10 repelling beads joined by 9 springs into a tree

Classical beads a to j move in a plane. Each of the springs ab, bc, bj, cd, cg, de, df, gh, gi has the energy r²/2, and each of the 45 pairs of beads adds −ln r, r being their distance. Springs can cross. Enclose the lowest energy E₀.

Bounds are rounded outwards (lower ones down, upper ones up), the best c down, and energies in other dimensions up. Unless stated otherwise, gaps come from the printed bounds, and shares of the gap are rounded so that they add up.

For any w > 0, −ln r ≥ m(w) − wr²/2 with m = (1 + ln w)/2, and equality at w = 1/r². Giving each pair a weight w leaves Σ m(w) plus a quadratic form in the positions, with the matrix Ω = L − L(w), where L is the springs' graph Laplacian and L(w) that of the weights. So Ω ⪰ 0 proves E₀ ≥ Σ m(w).

Equal weights. The degrees are 1, 3, 3, 3, 1, 1, 3, 1, 1, 1, and det(λ − L) = λ(λ − 1)³(λ − 2)(λ − 5)(λ² − 4λ + 1)². Its lowest nonzero root, 0.2679, must cover the eigenvalue 10w of L(w), so w = 0.02679 and E₀ ≥ −58.95.

Paths. There are 9, 12, 12, 12 pairs at graph distances D = 1, 2, 3, 4. Try w = c/D². By Cauchy–Schwarz a pair's r² is at most D times the sum of r² along a shortest path, so it loads each spring there by c/D, shared equally among such paths. The loads, divided by c, are
bc cd cg: 1 + 4/2 + 8/3 + 8/4 = 7.6667
ab bj de df gh gi: 1 + 2/2 + 2/3 + 4/4 = 3.6667
Loads up to 1 keep Ω ⪰ 0, so c ≈ 0.1304. The unrounded c gives m ≈ −0.5184, −1.2116, −1.6171, −1.9047 and E₀ ≥ −61.47. Testing Ω directly allows c = 0.2028, for −51.54.

Free weights. E is convex in the Gram matrix of the beads, so its minimum in 9 dimensions is easy to find, and its unrounded distances give the best w, here rounded down.
pairs | D | r | w | m | r in 2D
ab bj de df gh gi | 1 | 1.722 | 0.337 | −0.0438 | 1.71
bc cd cg | 1 | 3.011 | 0.11 | −0.6036 | 3.02
ac ce cf ch ci cj | 2 | 4.526 | 0.0488 | −1.0100 | 4.55
aj ef hi | 2 | 1.998 | 0.25 | −0.1931 | 1.91
bd bg dg | 2 | 5.216 | 0.0367 | −1.1525 | 5.23
ad ag be bf bh bi dh di dj eg fg gj | 3 | 6.546 | 0.0233 | −1.3797 | 6.18–6.94
ae af ah ai eh ei ej fh fi fj hj ij | 4 | 7.775 | 0.0165 | −1.5522 | 6.74–8.65
Ω has the diagonal 0.252, 2.049, 2.377, 2.049, 0.252, 0.252, 2.049, 0.252, 0.252, 0.252, and exact elimination finds only the positive pivots 0.252, 0.302, 0.450, 1.08, 0.002, 0.002, 0.04, 0.0009, 0.0004. So E₀ ≥ −47.36. Weights of 14 digits (<0.01 s) give −47.32, and with the best of 150 descents in 2D,
−47.32 ≤ E₀ ≤ −47.17.

Relative to the spring energy, which the virial theorem fixes at 22.5, the gap is 52% with equal weights, 64% with paths, 19% with the best c and 0.67% with free weights. The relaxed optimum spans 5 dimensions (numerically), with Σx² = 72.1, 72.1, 2.00, 2.00, 2.00 along its principal axes. The trial has Σx² = 75.7, 75.7. Of the gap, from unrounded values, 0.2% is the quadratic form Ω, and the tangents lose 99.8%, led by the rows of ae (66.5%), ad (29.0%) and aj (4.1%). The best energies found in 1D (−38.63) and in 3D (−47.31) obey the same bound.